Young-diagram inequalities for an SU(3) strip with five sites, three squares and one pendant site per cell

For each n ∈ ℤ, the sites aₙ, bₙ, cₙ, dₙ and fₙ have three states (colours), P swaps two sites, and

H = Σₙ [P(aₙ, cₙ) + P(bₙ, cₙ) + P(aₙ, dₙ) + P(bₙ, dₙ) + P(dₙ, aₙ₊₁) + P(dₙ, bₙ₊₁) + P(cₙ, fₙ)].

Bound the ground-state energy per cell, e, in exact rationals.

Bounds and percentage ranges are rounded outwards (lower ends down, upper ends up). The gap and percentages come from the printed bounds.

Averaged over n, let x = ⟨P(aₙ, cₙ) + P(bₙ, cₙ)⟩/2, y = ⟨P(aₙ, dₙ) + P(bₙ, dₙ) + P(dₙ, aₙ₊₁) + P(dₙ, bₙ₊₁)⟩/4 and z = ⟨P(cₙ, fₙ)⟩, so that e = 2x + 4y + z. A block here is two groups of sites, with one coupling inside each and one between them. The sum P(A) of all swaps in a group equals Σ(column − row) over the boxes of its Young diagram, which has at most three rows and is written by row lengths. The swaps across are P(A; B) = P(A ∪ B) − P(A) − P(B), and α⊗β → γ gives the diagrams of A, B and A ∪ B. A block's lowest level, averaged over its images under the lattice's symmetries, is a linear inequality on the means, and a linear program combines these.

Single bonds give x ≥ −1, y ≥ −1 and z ≥ −1, so e ≥ −2 − 4 − 1 = −7. Such blocks of three gain nothing in x, y and z alone.

Blocks of four sites:
- P(a₁, b₁; c₁, d₁) is least for [11]⊗[2] → [211], at −2 + 1 − 1 = −2, tied with [2]⊗[11] → [211] and [2]⊗[2] → [22], so x + y ≥ −1 (the last optimum had −2).
- P(d₁, d₂; a₂, b₂) is least for [11]⊗[2] → [211], at −2 + 1 − 1 = −2, tied with [2]⊗[11] → [211] and [2]⊗[2] → [22], so y ≥ −1/2 (was −1).
Then e = 2(x + y) + 2y + z ≥ −2 − 1 − 1 = −4. An optimal point is x = −1/2, y = −1/2, z = −1. Such blocks of five or six gain nothing in x, y and z alone.

All two-group blocks of up to six among seven consecutive sites (ordered a₁, b₁, c₁, d₁, f₁, a₂, …), with 18 unknowns, stay at −4.

From above, take products of antisymmetrized blocks. A swap is −1 inside one, and between blocks its mean is the chance of equal colours. Periods of 1 and 2 cells were searched.
- Single sites, repeated every cell: give colour 1 to a₁, b₁, f₁ and colour 2 to c₁, d₁. Then x = 0, y = 0 and z = 0, so e ≤ 0.
- Pairs, repeated every two cells: antisymmetrize c₁f₁ in colours {1, 2}, d₁a₂ in colours {1, 2}, b₂d₂ in colours {1, 2} and c₂f₂ in colours {1, 3}; give colour 3 to a₁, b₁. Then x = (2×0 + 2×1/4)/4 = 1/8, y = (4×0 − 2×1 + 2×1/2)/8 = −1/8 and z = −1, so e ≤ −5/4 = −1.25.
- Up to three sites, repeated every two cells: antisymmetrize b₁c₁f₁ in a singlet, d₁a₂ in colours {1, 2}, b₂c₂f₂ in a singlet and d₂a₃ in colours {1, 3}. Then x = (−2×1 + 2×1/3)/4 = −1/3, y = (4×1/3 − 2×1 + 2×1/4)/8 = −1/48 and z = −1, so e ≤ −7/4 = −1.75.

Numerically, weighted clusters of 9 sites certify e ≥ −3.682 (0.2 s for the best cluster tried), and a matrix-product state of bond dimension 32 certifies e ≤ −3.413 (7 s). The gap between the rational bounds −4 and −7/4 is 2.25, about 39% of the best upper bound's depth below the infinite-temperature energy of 7/3. By the numerical bounds, the rational lower bound's own error is 14 to 27% of that gap.

The matrix-product state has x = −0.4465, y = −0.3889 and z = −0.9652 (uncertified). Its excess over −4, which includes its own error, is the sum of each inequality's slack times its multiplier:

inequality | slack | multiplier | product
x + y ≥ −1 | 0.1646 | 2 | 0.3292
y ≥ −1/2 | 0.1111 | 2 | 0.2222
z ≥ −1 | 0.0348 | 1 | 0.0348

These products, from the rounded means, add up to 0.5862.